Counting the levels of the attractive Hellmann potential

In the continuum in three dimensions, H = −½∇² + V(r) in atomic units, with V(r) = −(1 + 10e^(−0.2r))/r. For E = −0.005, −0.009 and −0.8, limit the number N(ℓ) of levels below E with angular momentum ℓ, and the total Σ(2ℓ + 1)N(ℓ).

Limits and their constants are rounded outwards to the digits shown (lower ones down, upper ones up), before being turned into whole counts. The tables' limits and the percentages come from the printed numbers.

In t = ln r, N(ℓ) counts the levels of −d²/dt² − q below −λ², where λ = ℓ + ½ and q = r²(E − V)/0.5. At E = −0.005, q = r(2 − 0.01r + 20e^(−0.2r)), which peaks at r ≈ 100 and vanishes at 200. As q ≤ 100.01 ≤ 10.5², only ℓ ≤ 9 can count (Hardy). Each nodal interval needs its own share of ∫q₊^p dt, where q₊ = max(q, 0) (Bargmann for p = 1, otherwise Glaser–Martin–Grosse–Thirring):
∫q₊ dt ≈ 300.00, times 1/2, gives N ≤ 150.1/λ
∫q₊² dt ≈ 17733.3, times 3/16, gives N ≤ 3326/λ³
∫q₊⁴ dt ≈ 1.0043×10⁸, times 945/8192, gives N ≤ 11590000/λ⁷
∫√q₊ dt ≈ 46.721, times 2/π, gives N ≤ 29.75, as V is monotonic (Calogero–Cohn)
Solvable wells in t, with y ∝ r^b, give both limits. Morse's c + A(2y − y²) has ⌈(√A − √(λ² − c))/|b| − ½⌉ levels. A negative count means none. Interval arithmetic proves:
(a) Aimed at ℓ = 0, y = r/100 allows q ≥ 100(2y − y²), so N ≥ ⌈9.500 − λ⌉.
(b) Aimed at ℓ = 6, y = r/92 allows q ≤ 40.13 + 62(2y − y²), so N ≤ ⌈7.375 − √(λ² − 40.13)⌉ for λ² > 40.13.
(c) Aimed at ℓ = 0, y = (r/73)^(2/3) allows q ≤ 180(2y − y²), so N ≤ ⌈19.625 − 3λ/2⌉.
The table has the three integral limits that depend on λ, which are to be rounded down, and the lettered ones, which are to be rounded up. Then come the range that all the limits prove, Calogero and Cohn's included, and the true N from a validated node count.
ℓ | p=1 | p=2 | p=4 | (a) | (b) | (c) | proved | N
0 | 300.2 | 26700 | 1490000000 | 9.00 | none | 18.88 | 9–19 | 14
1 | 100.1 | 986 | 679000 | 8.00 | none | 17.38 | 8–18 | 13
2 | 60.1 | 213 | 19000 | 7.00 | none | 15.88 | 7–16 | 12
3 | 42.9 | 77.6 | 1810 | 6.00 | none | 14.38 | 6–15 | 11
4 | 33.4 | 36.5 | 311 | 5.00 | none | 12.88 | 5–13 | 9
5 | 27.3 | 19.991 | 76.2 | 4.00 | none | 11.38 | 4–12 | 7
6 | 23.1 | 12.2 | 23.7 | 3.00 | 5.92 | 9.88 | 3–6 | 5
7 | 20.1 | 7.89 | 8.69 | 2.00 | 3.37 | 8.38 | 2–4 | 3
8 | 17.7 | 5.42 | 3.62 | 1.00 | 1.71 | 6.88 | 1–2 | 2
9 | 15.8 | 3.88 | 1.66 | 0.00 | 0.30 | 5.38 | 0–1 | 1
The total, 511, is bracketed by 9 + 24 + 35 + 42 + 45 + 44 + 39 + 30 + 17 = 285 and 19 + 54 + 80 + 105 + 117 + 132 + 78 + 60 + 34 + 19 = 698. For ℓ ≤ 9, Bargmann alone allows 2961, and all the integrals 1265. Numerically, as λ rises from ½, N drops at λ ≈ 1.2685, 2.0871, 2.8362, 3.5253, 4.1599, 4.7434, 5.2789, 5.7503, 6.1605, 6.5912, 6.7070, 7.5182, 8.5019 and 9.5001. These have Σλ ≈ 74.6285 and Σλ³ ≈ 3312.46, which are 50% and 99.6% of their Lieb–Thirring limits, 150.1 and 3326.

At E = −0.009, q = r(2 − 0.018r + 20e^(−0.2r)), which peaks at r ≈ 55 and vanishes at 111. As q ≤ 55.58 ≤ 7.5², only ℓ ≤ 6 can count. The integrals are about 211.11, 8435.2, 1.7076×10⁷ and 38.783, so N ≤ 105.6/λ, 1582/λ³, 1970000/λ⁷ and 24.70.
(a) Aimed at ℓ = 0, y = r/55 allows q ≥ 55(2y − y²), so N ≥ ⌈6.916 − λ⌉.
(b) Aimed at ℓ = 4, y = √(r/32) allows q ≤ 0.7 + 74(2y − y²), so N ≤ ⌈16.705 − 2√(λ² − 0.7)⌉ for λ² > 0.7.
(c) Aimed at ℓ = 0, y = (r/44)^(2/3) allows q ≤ 130(2y − y²), so N ≤ ⌈16.603 − 3λ/2⌉.
ℓ | p=1 | p=2 | p=4 | (a) | (b) | (c) | proved | N
0 | 211.2 | 12700 | 253000000 | 6.41 | none | 15.86 | 7–16 | 12
1 | 70.4 | 469 | 116000 | 5.41 | 14.22 | 14.36 | 6–15 | 11
2 | 42.3 | 102 | 3230 | 4.41 | 11.994 | 12.86 | 5–12 | 9
3 | 30.2 | 36.9 | 307 | 3.41 | 9.91 | 11.36 | 4–10 | 8
4 | 23.5 | 17.4 | 52.8 | 2.41 | 7.87 | 9.86 | 3–8 | 6
5 | 19.2 | 9.51 | 12.94 | 1.41 | 5.84 | 8.36 | 2–6 | 5
6 | 16.3 | 5.77 | 4.02 | 0.41 | 3.82 | 6.86 | 1–4 | 2
The total, 281, is bracketed by 7 + 18 + 25 + 28 + 27 + 22 + 13 = 140 and 16 + 45 + 60 + 70 + 72 + 66 + 52 = 381.

At E = −0.8, q = 2r − 1.6r² + 20r e^(−0.2r), which peaks at r ≈ 2.5 and vanishes at 5.45. As q ≤ 25.33 ≤ 5.5², only ℓ ≤ 4 can count. The integrals are about 53.516, 913.38, 404640 and 16.479, so N ≤ 26.76/λ, 171.3/λ³, 46680/λ⁷ and 10.50.
Pöschl and Teller's c + Ay/(1 + y)² has ⌈(√(A + b²/4) − 2√(λ² − c))/b − ½⌉ levels.
(a) Aimed at ℓ = 0, y = r/2.5 allows q ≥ 25(2y − y²), so N ≥ ⌈4.500 − λ⌉.
(b) Aimed at ℓ = 3, y = (r/2.2)^(5/2) allows q ≤ 9.3 + 72y/(1 + y)², so N ≤ ⌈2.931 − 4√(λ² − 9.3)/5⌉ for λ² > 9.3.
(c) Aimed at ℓ = 0, y = (r/2.3)^(3/4) allows q ≤ 26(2y − y²), so N ≤ ⌈6.299 − 4λ/3⌉.
ℓ | p=1 | p=2 | p=4 | (a) | (b) | (c) | proved | N
0 | 53.6 | 1380 | 5980000 | 4.00 | none | 5.64 | 4–6 | 5
1 | 17.9 | 50.8 | 2740 | 3.00 | none | 4.30 | 3–5 | 4
2 | 10.8 | 10.97 | 76.5 | 2.00 | none | 2.97 | 2–3 | 3
3 | 7.65 | 3.996 | 7.26 | 1.00 | 1.56 | 1.64 | 1–2 | 2
4 | 5.95 | 1.88 | 1.25 | 0.00 | 0.29 | 0.30 | 0–1 | 1
The total, 55, is bracketed by 4 + 9 + 10 + 7 = 30 and 6 + 15 + 15 + 14 + 9 = 59.

Where the rounded working above lands on a short decimal, the bound is taken one unit further out, to allow for the digits not shown.